Extended Bose–Hubbard model on the two-leg ladder at fixed chemical potential: moment bootstrap

Each site of the infinite two-leg ladder holds any number of bosons, n = b†b. A site has 2 leg bonds and 1 rung bond.
H = −Σ_leg (b_i†b_j + h.c.) − 3 Σ_rung (b_i†b_j + h.c.) + (2/3) Σ_leg n_i n_j + 2 Σ_rung n_i n_j + 4 Σ n_i(n_i − 1) − 12 Σ n_i.
Bound e, the lowest energy per site over all particle numbers.

Bounds and proved ranges are rounded outwards (lower ends down, upper ends up). Gaps come from the rounded bounds.

For a first lower bound, dropping (b_i − b_j)†(b_i − b_j) ≥ 0 and n_i n_j ≥ 0 from every bond leaves 4n(n − 1) − 17n on each site. For n = 0, 1, 2, … this convex function starts 0, −17, −26, −27, −20, −5, so e ≥ −27.

Trial states give the upper bounds −15.498 from a mean-field product with ⟨n⟩ = 1.72 and |⟨b⟩| = 1.21; −16.061 from a product of clusters of 4 sites; −16.038, −16.184, −16.200 and −16.202 from matrix-product states of bond dimension 2, 4, 8 and 12.

The bootstrap works with the moments of a large periodic lattice's ground state, which stays a ground state when averaged over the space group, complex conjugation and the global phase. Let 1 be a neighbour of site 0 across a leg bond and 2 be a neighbour across a rung bond, and average over the choices. Then
e = −12⟨n⟩ + 4⟨b†²b²⟩ − 2⟨b₀†b₁⟩ − 3⟨b₀†b₂⟩ + (2/3)⟨n₀n₁⟩ + ⟨n₀n₂⟩.
Minimizing this under constraints that the ground state obeys gives a lower bound. For any operators O, the matrix ⟨O†O′⟩ is positive (positivity), and ⟨[H, O]⟩ = 0 (stationarity). As no O can lower the energy, the matrix G(O, O′) = ½⟨O†[H, O′] + O′†[H, O]⟩ is positive too (stability). For example,
G(b, b) = 12⟨n⟩ − 8⟨b†²b²⟩ + 2⟨b₀†b₁⟩ + 3⟨b₀†b₂⟩ − (4/3)⟨n₀n₁⟩ − 2⟨n₀n₂⟩
G(b†, b†) = −12 + (22/3)⟨n⟩ + 8⟨b†²b²⟩ − 2⟨b₀†b₁⟩ − 3⟨b₀†b₂⟩ + (4/3)⟨n₀n₁⟩ + 2⟨n₀n₂⟩
G(n, n) = 2⟨b₀†b₁⟩ + 3⟨b₀†b₂⟩
G(b², b²) = 16⟨b†²b²⟩ − 16⟨b†³b³⟩ + 4⟨b₀†²b₀b₁⟩ + 6⟨b₀†²b₀b₂⟩ − (8/3)⟨b₀†²b₁†b₀²b₁⟩ − 4⟨b₀†²b₂†b₀²b₂⟩
G(b†b², b†b²) = 4⟨b†²b²⟩ − 12⟨b†³b³⟩ − 8⟨b†⁴b⁴⟩ + 4⟨b₀†²b₀b₁⟩ + 6⟨b₀†²b₀b₂⟩ − (4/3)⟨b₀†²b₁†b₀²b₁⟩ − 2⟨b₀†²b₂†b₀²b₂⟩ + 2⟨b₀†³b₀²b₁⟩ + 3⟨b₀†³b₀²b₂⟩ − (4/3)⟨b₀†³b₁†b₀³b₁⟩ − 2⟨b₀†³b₂†b₀³b₂⟩
G(b†², b†²) = −32 + (136/3)⟨n⟩ + 80⟨b†²b²⟩ + 16⟨b†³b³⟩ − 8⟨b₀†b₁⟩ − 12⟨b₀†b₂⟩ + (32/3)⟨n₀n₁⟩ + 16⟨n₀n₂⟩ − 4⟨b₀†²b₀b₁⟩ − 6⟨b₀†²b₀b₂⟩ + (8/3)⟨b₀†²b₁†b₀²b₁⟩ + 4⟨b₀†²b₂†b₀²b₂⟩
G(b, b†b²) = 4⟨b†²b²⟩ − 8⟨b†³b³⟩ + 2⟨b₀†²b₀b₁⟩ + 3⟨b₀†²b₀b₂⟩ − (4/3)⟨b₀†²b₁†b₀²b₁⟩ − 2⟨b₀†²b₂†b₀²b₂⟩

The first rung is positivity for the operators 1, b₀², b₀³, and b, b† and n on site 0 and its 3 neighbours. Later rungs add stationarity and stability, which grow with the moments in use, and these groups of operators with their adjoints (not counting any that the first rung has):
hops (6 operators): b_i†b_j, n_j on bonds at site 0
far (48 operators): b within seven steps
two-step (14 operators): b_i†b_k for two-step paths that contain site 0
cubics (32 operators): b_i, n_i b_i, n_i b_j, b_i†b_j² on the hops' bonds
pairs (13 operators): b_i², b_i b_j there
quartics (19 operators): b_i†²b_i², b_i†²b_i b_j, n_i n_j there
integers: ⟨O†(n₀ − m)(n₀ − m − 1)O′⟩ is positive, for m = 0…3 and O of degree 2 or less
Each dual certificate is checked in interval arithmetic. Its residual is controlled by a priori bounds ⟨b†ᵏbᵏ⟩ ≤ 3.2, 6.7, 12, 17, … for k = 1, 2, …, which follow from G(bᵏ, bᵏ) ≥ 0.

Each row keeps the earlier constraints. Where there was a choice, the first column shows the gap that each candidate would leave, and the best was taken. Gaps to −16.202 are relative to the size of the best trial state's hopping energy, which is 7.68.
gap if added | added | moments | largest matrix | e ≥ | gap | seconds (other candidates excluded)
– | first rung | 11 | 5 | −19.456 | 42% | 0.03
– | stationarity and stability | 25 | 5 | −19.456 | 42% | 0.02
hops 9.7%, far 42%, two-step 23%, cubics 19%, pairs 42%, quartics 41%, integers 41% | hops | 88 | 11 | −16.949 | 9.7% | 0.05
far 9.6%, two-step 6.4%, cubics 6.5%, pairs 7.3%, quartics 6.0%, integers 9.7% | quartics | 195 | 30 | −16.664 | 6.0% | 0.1
far 6.0%, two-step 3.9%, cubics 5.3%, pairs 6.0%, integers 5.9% | two-step | 236 | 44 | −16.500 | 3.9% | 0.1
far 3.8%, cubics 3.3%, pairs 3.8%, integers 3.9% | cubics | 507 | 44 | −16.456 | 3.3% | 0.5
far 2.1%, pairs 3.3%, integers 3.3% | far | 1406 | 44 | −16.361 | 2.1% | 5
pairs 2.1%, integers 2.0% | integers | 1412 | 44 | −16.359 | 2.0% | 5
– | pairs | 1412 | 44 | −16.359 | 2.0% | 5
The last rung has 128 stationarity equations. Its gap is 4.4% without stability, 3.6% without cubics, 3.3% without hops, 3.3% without far, 3.0% without quartics, 2.8% without two-step, 2.1% without stationarity, 2.1% without integers and still 2.0% without pairs.

Some optimal moments of the first and last rungs follow. They are uncertified, and quantities at an optimum use their unrounded values. Extremizing a moment on the last rung, with the energy held below the best trial state's, proves a range for it. A dash marks a first-rung moment that isn't in e, or a range that wasn't calculated.
moment | first rung | last rung | proved range
⟨n⟩ | 1.85 | 1.75 | 1.64 to 1.85
⟨b†²b²⟩ | 1.58 | 1.90 | 1.62 to 2.19
⟨b₀†b₁⟩ | 1.85 | 1.42 | 1.21 to 1.56
⟨b₀†b₂⟩ | 1.853 | 1.615 | –
⟨n₀n₁⟩ | 3.433 | 2.940 | –
⟨b†³b³⟩ | – | 1.093 | –
At the last optimum, G(b, b†b²)² ≤ G(b, b) G(b†b², b†b²) reads 0.134² ≤ 4.07 × 6.48. The density is strictly between 1 and 2, which excludes a Mott insulator of integer filling. In all, −16.359 ≤ e ≤ −16.202. Fitted to the last rung's moments, the operator A ≈ b₀ + 0.44n₀b₀ − 0.21 Σ_leg b_j − 1.18 Σ_rung b_j + 0.01n₀ Σ_leg b_j + 0.11n₀ Σ_rung b_j + 0.079 Σ_leg n_j b_j − 0.31 Σ_rung n_j b_j has ⟨A†A⟩ = 0.0094 before rounding, against 1.7 for its first term alone, so its square is a nearly tight constraint.

With stationarity, stability, hops, quartics and two-step added, at other chemical potentials:
coefficient of Σ n | e ≥ | trial state's e | ⟨n⟩
−8 | −10.22 | −9.95 | 1.17 to 1.53
−10 | −13.18 | −12.89 | 1.35 to 1.71
−14 | −20.19 | −19.87 | 1.71 to 2.08
−16 | −24.23 | −23.89 | 1.89 to 2.26